Bounds on ground-state correlations in the Hubbard model on the two-leg ladder at n = 1

Spin-½ electrons move on an infinite one-dimensional lattice with sites A and B in each cell. Each cell's bonds, with the far end's cell offset in brackets, are of two types:
  α (legs): A–A(1), B–B(1), with t = 1
  β (rungs): A–B, with t = 2
Each site has three bonds.

  H = −Σ_bonds t T_ij + Σ_sites (U/2) q_i²,

with T_ij = Σ_σ (c†_iσ c_jσ + h.c.) and q_i = n_i − 1. Here U = 4. There is n = 1 electron per site, and e is the ground-state energy per site. What can be proved about ⟨q(A0)²⟩ and ⟨S(A0)·S(A1)⟩, with S_i the spin at i, and about other local means, in any ground state averaged over the translations and point symmetries of H? Sites are named by position, so B1 is site B of cell 1.

Bounds and proved ranges are rounded outwards (lower ends down, upper ends up). Percentages and ratios come from the printed numbers.

Averaging also over spin rotations and the particle–hole symmetry changes none of the means bounded here. The state's expectation values (moments) have the given density, and obey four more kinds of constraint. Minimizing and maximizing a mean over all symmetric moments that do so is a semidefinite program, whose dual certifies the range.

Positivity: ⟨O†O⟩ ≥ 0 for every O on one bond, and for all linear combinations of the following. Operators are taken from windows: those of radius 0 to 5, counted in bonds, around the site A0 hold 1, 4, 8, 12, 16 and 20 sites. The largest supplies c_i; b_i. That of radius 3 supplies S_i; {n_i, n_i²}; c_i c_i; c†_i c_j; c_i c_j; q_i c_j; S_i c_j; c†_i c_j c_j; S_i S_j. Here a pair i, j is a bond; b_iσ = (2n_i,−σ − 1)c_iσ. Adjoints and all spin components are included. Positivity is also imposed for all O on the sites A0 B0 A1 B1. These involve 749 moments and give e ≥ −1.2911.

Energy: a ground state lies below every trial state. Uncorrelated sites, filled at random so as to minimize just the on-site terms, have energy 0. A Hartree–Fock state in a doubled cell (local spins up to 0.30, hardly any net spin) gives e ≤ −1.1339. Matrix-product states of bond dimension 16, 40 and 100 give e ≤ −1.2707, −1.2733 and −1.2735. So the moments' energy is held below −1.2735.

Stationarity: ⟨[H, O]⟩ = 0 for every number-conserving O. A search among O of low degree gave eleven independent equations with no new moments, raising the bound to −1.2904. Examples follow. We write P_ij = c†_i↑ c†_i↓ c_j↓ c_j↑ + h.c., X_ij = Σ_σ (c†_iσ c_jσ + h.c.)(n_i,−σ − ½), Y_ij = Σ_σ (c†_iσ c_jσ + h.c.)(n_i,−σ − n_j,−σ)², S_ij = ½ c†_i σ c_j + h.c. (σ being the Pauli matrices) and R_kij = c†_k↑ c†_k↓ (c_i↓ c_j↑ + c_j↓ c_i↑) + h.c.
O = Σ_σ (n_i,−σ − ½) c†_iσ c_jσ − h.c., with i = B0, j = A0, gives after merging equivalent terms
  −2 + 4⟨q(A0)²⟩ − 2⟨q(A0) q(B0)⟩ + 8⟨S(A0)·S(B0)⟩ + 4⟨P(A0,B0)⟩ + 2⟨Y(A0,B0)⟩ + 2⟨X(A0,B1)⟩ − ⟨q(B0) T(A0,B1)⟩ + 4⟨S(B0)·S(A0,B1)⟩ + 2⟨R(B0,A0,B1)⟩ = 0.
From the best trial state's unrounded means these terms are about −2.00, 1.03, 0.47, −4.24, 0.94, 3.28, 0.13, 0.07, 0.17 and 0.15, which cancel to two decimals. Without stationarity, the moments found at the lowest and highest ⟨q(A0)²⟩ make it −1.08 and 0.89.
O = Σ_σ (n_i,−σ − ½) c†_iσ c_jσ − h.c., with i = A2, j = A1, gives after merging equivalent terms
  −1 + 2⟨q(A1)²⟩ − ⟨q(A1) q(A2)⟩ + 4⟨S(A1)·S(A2)⟩ + 2⟨P(A1,A2)⟩ + 2⟨Y(A1,A2)⟩ + 2⟨X(A1,B2)⟩ + ⟨X(A0,A2)⟩ − ⟨q(A2) T(A1,B2)⟩ + 4⟨S(A2)·S(A1,B2)⟩ + 2⟨R(A2,A1,B2)⟩ − 0.5⟨q(A2) T(A1,A3)⟩ + 2⟨S(A2)·S(A1,A3)⟩ + ⟨R(A2,A1,A3)⟩ = 0.
From the best trial state's unrounded means these terms are about −1.0000, 0.5133, 0.0026, −0.2193, 0.0052, 0.2483, 0.1343, −0.0093, 0.0737, 0.1674, 0.1474, 0.0005, −0.0651 and 0.0010, which cancel to four decimals. Without stationarity, the moments found at the lowest and highest ⟨q(A0)²⟩ make it −0.16 and 0.12.

Stability: the state is a ground state of H − μN for some chemical potential μ, so ⟨O†[H − μN, O]⟩ ≥ 0. This is imposed for linear combinations of one-site operators from the window of radius 3. Particle–hole symmetry allows μ = 0, so they may add or remove particles. For Hermitian O it is the sum rule ⟨[O, [H, O]]⟩ ≥ 0:
  O = q(A0) gives 2⟨T(A0,B0)⟩ + 2⟨T(A0,A1)⟩ ≥ 0.

The table has the proved ranges as constraints are added, and then as some are weakened again.
constraints | ⟨q(A0)²⟩ | ⟨S(A0)·S(A1)⟩ | seconds
single bonds and energy | 0.0284 to 0.8378 | −0.729 to 0.204 | <0.1
positivity and energy | 0.2057 to 0.3103 | −0.177 to −0.004 | 5
+ stationarity | 0.2423 to 0.2853 | −0.171 to −0.005 | 5
+ stability | 0.2423 to 0.2853 | −0.171 to −0.005 | 5
all four, with the mean-field ceiling −1.1339 | 0.2022 to 0.3687 | −0.303 to 0.101 | 4
no energy ceiling | 0.1412 to 0.3699 | −0.384 to 0.129 | 5
no energy ceiling and no stability | 0.0000 to 1.0000 | −0.412 to 0.250 | 3
For ⟨q(A0)²⟩, stationarity narrows the range by 59%. With no ceiling it is 5.3 times as wide, and there stability cuts 77% of the range. For ⟨S(A0)·S(A1)⟩, stationarity narrows the range by 4.0%. With no ceiling it is 3.1 times as wide, and there stability cuts 23% of the range.

With all constraints, the proved ranges are these, beside uncertified values.
mean | bonds apart | proved range | best trial state | mean field
⟨q(A0)²⟩ | 0 | 0.2423 to 0.2853 | 0.2566 | 0.3232
⟨T(A0,A1)⟩ | 1 | 0.087 to 0.478 | 0.139 | 0.419
⟨T(A0,B0)⟩ | 1 | 1.326 to 1.703 | 1.648 | 1.361
⟨T(A0,A3)⟩ | 3 | −0.079 to 0.271 | 0.016 | 0.064
⟨S(A0)·S(A1)⟩ | 1 | −0.171 to −0.005 | −0.055 | −0.105
⟨S(A0)·S(B0)⟩ | 1 | −0.548 to −0.368 | −0.530 | −0.262
⟨S(A0)·S(B1)⟩ | 2 | −0.002 to 0.119 | 0.043 | 0.093
⟨S(A0)·S(A2)⟩ | 2 | −0.092 to 0.180 | 0.017 | 0.089
⟨S(A0)·S(B2)⟩ | 3 | −0.194 to 0.090 | −0.018 | −0.092
⟨q(A0) q(B0)⟩ | 1 | −0.249 to −0.166 | −0.235 | −0.232
⟨q(A0) q(A1)⟩ | 1 | −0.044 to 0.016 | −0.003 | −0.022
⟨q(A0) q(B1)⟩ | 2 | −0.041 to 0.013 | −0.007 | −0.018
⟨q(A0) q(A2)⟩ | 2 | −0.045 to 0.045 | −0.001 | −0.001
⟨P(A0,B0)⟩ | 1 | 0.168 to 0.249 | 0.235 | 0.232
⟨P(A0,A1)⟩ | 1 | −0.014 to 0.039 | 0.003 | 0.022
⟨P(A0,B1)⟩ | 2 | −0.039 to 0.011 | −0.007 | −0.018

The sign of the spin correlation is antiferromagnetic for ⟨S(A0)·S(A1)⟩ and ⟨S(A0)·S(B0)⟩, and left open for ⟨S(A0)·S(B1)⟩, ⟨S(A0)·S(A2)⟩ and ⟨S(A0)·S(B2)⟩. The ranges prove, for instance, ⟨T(A0,B0)⟩ > ⟨T(A0,A1)⟩, ⟨S(A0)·S(A1)⟩ > ⟨S(A0)·S(B0)⟩, ⟨q(A0) q(A1)⟩ > ⟨q(A0) q(B0)⟩ and ⟨P(A0,B0)⟩ > ⟨P(A0,A1)⟩. They exclude the mean-field value of ⟨q(A0)²⟩ and ⟨S(A0)·S(B0)⟩. The energy itself is known to 1.3% of the 1.2735 gained over the uncorrelated sites: −1.2904 ≤ e ≤ −1.2735.